Consistent marginals for the spin-½ Heisenberg Lieb ladder

Each cell n ∈ ℤ has spins aₙ, bₙ, cₙ, dₙ and fₙ of length ½ (ħ = 1), and

H = Σₙ [aₙ·dₙ + dₙ·aₙ₊₁ + cₙ·fₙ + fₙ·cₙ₊₁ + aₙ·bₙ + bₙ·cₙ].

Bound the ground-state energy per cell, e, by requiring a cluster's density matrix to look translation invariant.

Gaps and percentages come from the printed, rounded numbers, unless stated otherwise.

On the consecutive sites c₁, d₁, f₁, a₂, b₂, c₂, d₂, f₂ (written c₁…f₂), sharing each term equally among its copies gives

K = a₂·d₂ + d₁·a₂ + (1/2) (c₁·f₁ + c₂·f₂) + f₁·c₂ + a₂·b₂ + b₂·c₂,

whose translates add up to H. The lowest sectors of K begin at −2.384 for total spin 0 (14 multiplets), −2.5058 for 1 (28) and −2.206 for 2 (20). So e ≥ −2.5058 (bounds are verified and rounded outwards). Averaged over translations, the true state has the same reduced density matrix (marginal) on c₁d₁f₁ and c₂d₂f₂, and minimizing ⟨K⟩ under that condition raises the bound to −2.4397. To see what matters, each row below requires one more operator to have the same mean on all its copies in the cluster. Each was picked for its gain and simplicity, from up to 13 tried at that step.

operator | copies' means in the previous optimal density matrix | e ≥ | part of the full gain so far | lost if only this row is dropped (from unrounded values)
cₙ·fₙ | −0.58, −0.31 | −2.4497 | 85% | 81%
cₙ·dₙ | −0.27, −0.14 | −2.4425 | 96% | 14%
dₙ·fₙ | 0.151, 0.180 | −2.4397 | 100% | 4%

The multipliers of these conditions add terms that cancel between translates. Rounded, they give the certificate

K′ = a₂·d₂ + d₁·a₂ + 0.1 c₁·f₁ + 0.9 c₂·f₂ + f₁·c₂ + a₂·b₂ + b₂·c₂ − 0.1 c₁·d₁ + 0.1 c₂·d₂ − 0.2 d₁·f₁ + 0.2 d₂·f₂.

The lowest sectors of K′ begin at −2.310 for total spin 0, −2.4404 for 1 and −2.427 for 2. So e ≥ −2.4404. The last row's −2.4397 uses the multipliers before rounding, in a separate certificate.

Matrix-product states of bond dimension χ give e ≤ −1.932 (χ = 2), −2.302 (χ = 4), −2.323 (χ = 8) and −2.328 (χ = 16 to 32). The best product state found has −1.500, so the correlation energy is about 0.828. The table's three lower bounds impose no condition, equal means for the terms of H, and equal marginals. The gap from the third to −2.328 is given relative to the correlation energy.

best cluster tried of each length | states | no condition | terms of H | marginals | gap | time
d₁…f₂ | 128 | −2.455 | −2.455 | −2.455 | 15% | 0.04 s
c₁…f₂ | 256 | −2.5058 | −2.4497 | −2.4397 | 13% | 0.07 s
b₁…f₂ | 512 | −2.552 | −2.446 | −2.421 | 11% | 0.1 s
a₁…f₂ | 1024 | −2.536 | −2.438 | −2.404 | 9.2% | 0.5 s
d₁…d₃ | 2048 | −2.478 | −2.414 | −2.382 | 6.5% | 0.9 s
d₁…f₃ | 4096 | −2.401 | −2.380 | −2.357 | 3.5% | 5 s

Hence −2.357 ≤ e ≤ −2.328. The lower bound comes from the marginals on d₁…f₃, by a separate certificate that is not printed. On d₁…f₃, operators outside H close 44% of the gap left at −2.380.

uncertified mean | optimum on 8 spins | on 12 | trial state
aₙ·dₙ | −0.451 | −0.396 | −0.387
dₙ·aₙ₊₁ | −0.434 | −0.396 | −0.387
cₙ·fₙ | −0.427 | −0.396 | −0.387
fₙ·cₙ₊₁ | −0.427 | −0.396 | −0.387
aₙ·bₙ | −0.337 | −0.386 | −0.391
bₙ·cₙ | −0.364 | −0.386 | −0.391
cₙ·dₙ | −0.150 | −0.148 | −0.151
dₙ·fₙ | 0.157 | 0.156 | 0.161

The optimum has entropy 1.83 bits on c₁…f₂ but 2.26 on c₁d₁f₁, a drop that no translation-invariant state can have. On d₁…f₃ the drop is 0.11 bits.